Quantum free energy of a double well with a promoting mode at T = 1/2

With ħ and Boltzmann's constant 1, H = (p_x² + p_y²)/2 + V on the whole plane, and V = −2x² + y² + (x² − (1/2)y)² + (1/2)x⁴. Bound F = −T ln Z, where Z = tr e^(−H/T).

Bounds are rounded outwards (lower ones down, upper ones up), and the gaps between them come from the printed numbers, unless stated otherwise.

Expanded, V = (3/2)x⁴ − x²y − 2x² + (5/4)y².

Take a Gaussian state centred at (0, 2/11) with covariances [4/11, 0; 0, 4/11] in position and [5/6, 0; 0, 5/6] in momentum. By Wick, ⟨x⁴⟩ = 48/121, ⟨x²y⟩ = 8/121, ⟨x²⟩ = 4/11 and ⟨y²⟩ = 48/121, so ⟨H⟩ = 5/6 + 72/121 − 8/121 − 8/11 + 60/121 = 821/726. The covariances' product has eigenvalues (n + ½)² = 10/33, 10/33, and those Bose occupations give the entropy S = Σ[(n + 1)ln(n + 1) − n ln n] ≈ 0.4050. Any state has ⟨H⟩ − TS ≥ F (Gibbs–Bogoliubov), so F ≤ 0.9284.

Oscillator states |n,m⟩ of frequencies 3/2 and 3/2 about (0, 1/6) have ⟨H⟩ = n² + (11/36)n + (19/12)m + 47/48, whose lowest values are 0.979, 2.285, 2.563, 3.868, 4.146, 5.451. By Peierls's inequality their Boltzmann factors sum to at most Z, so all those with n, m ≤ 17 together give F ≤ 0.9222.

From below, V = (2/7)x² + y² − (5/7)y − 43/49 + P with P = (x² − (1/2)y − 5/7)² + (1/2)(x² − 6/7)² ≥ 0. Dropping P lowers every level, and leaves a harmonic well with floor −197/196 at (0, 5/14) and ω² = 4/7, 2. The floor plus Σ T ln(2 sinh(ω/2T)), about −1.0051 + 0.2534 + 0.6766, gives F ≥ −0.0751.

Golden–Thompson, tr e^(A+B) ≤ tr e^A e^B, puts F above its classical value: Z ≤ (T/2π) ∫e^(−V/T). The first factor is 0.07958, and interval arithmetic puts the integral at most 7.417, so F ≥ 0.2636.

Jensen's inequality for paths about their centroid (Feynman–Hibbs) smears V with variance 1/(12T) = 1/6 into (3/2)x⁴ − x²y − (1/2)x² + (5/4)y² − (1/6)y. The same formula then bounds Z from below, with an integral of at least 2.1325, so F ≤ 0.8869.

Another split, picked for its gap in a larger basis, is V = 3x² + y² − (3/2)y − 17/4 + P with P = (x² − (1/2)y − 3/2)² + (1/2)(x² − 2)². Now keep P, and let Π project on the harmonic well's states of few quanta. The levels of ΠHΠ bound F from above. Replacing P by the smaller PΠ(ΠPΠ)⁻¹ΠP (Bazley–Fox) bounds it from below, and changes only finitely many harmonic levels, so the rest sum exactly. Gaps are relative to the estimated mean energy above V's minimum, Δ ≈ 1.84.
quanta | states | F ≥ | F ≤ | gap/Δ | time
1 | 3 | −0.383 | 1.224 | 87% | <0.01 s
2 | 6 | 0.522 | 0.881 | 20% | <0.01 s
4 | 15 | 0.782 | 0.805 | 1.3% | <0.01 s
6 | 28 | 0.7889 | 0.7916 | 0.15% | <0.01 s
8 | 45 | 0.78934 | 0.79012 | 0.042% | <0.01 s
12 | 91 | 0.789489 | 0.789511 | 0.0012% | 0.03 s
16 | 153 | 0.7894931 | 0.7894943 | 6.5×10⁻⁵% | 0.06 s
22 | 276 | 0.7894934 | 0.7894935 | 5.4×10⁻⁶% | 0.2 s
With 15 states the first levels lie in [0.86, 0.89], [1.90, 1.98], [2.38, 2.41], [3.42, 3.52], [3.64, 4.02], [4.05, 4.30]. With the first split, 45 states would leave an unrounded gap of 5.0% of Δ. That split's harmonic bound beats the first row's lower bound.

These are the bounds on F over a range of temperatures, with each simple method's parameters chosen anew.
T | harmonic: F ≥ | classical: F ≥ | 276 states | Gaussian: F ≤ | Peierls: F ≤ | Hibbs: F ≤
1 | −0.734 | −0.045 | [0.296, 0.297] | 0.524 | 0.484 | 0.328
1/2 | −0.076 | 0.263 | [0.789, 0.790] | 0.929 | 0.923 | 0.887
1/4 | 0.070 | 0.102 | [0.867, 0.868] | 0.976 | 0.974 | 1.145
1/8 | 0.091 | −0.154 | [0.871, 0.872] | 0.976 | 0.975 | 2.115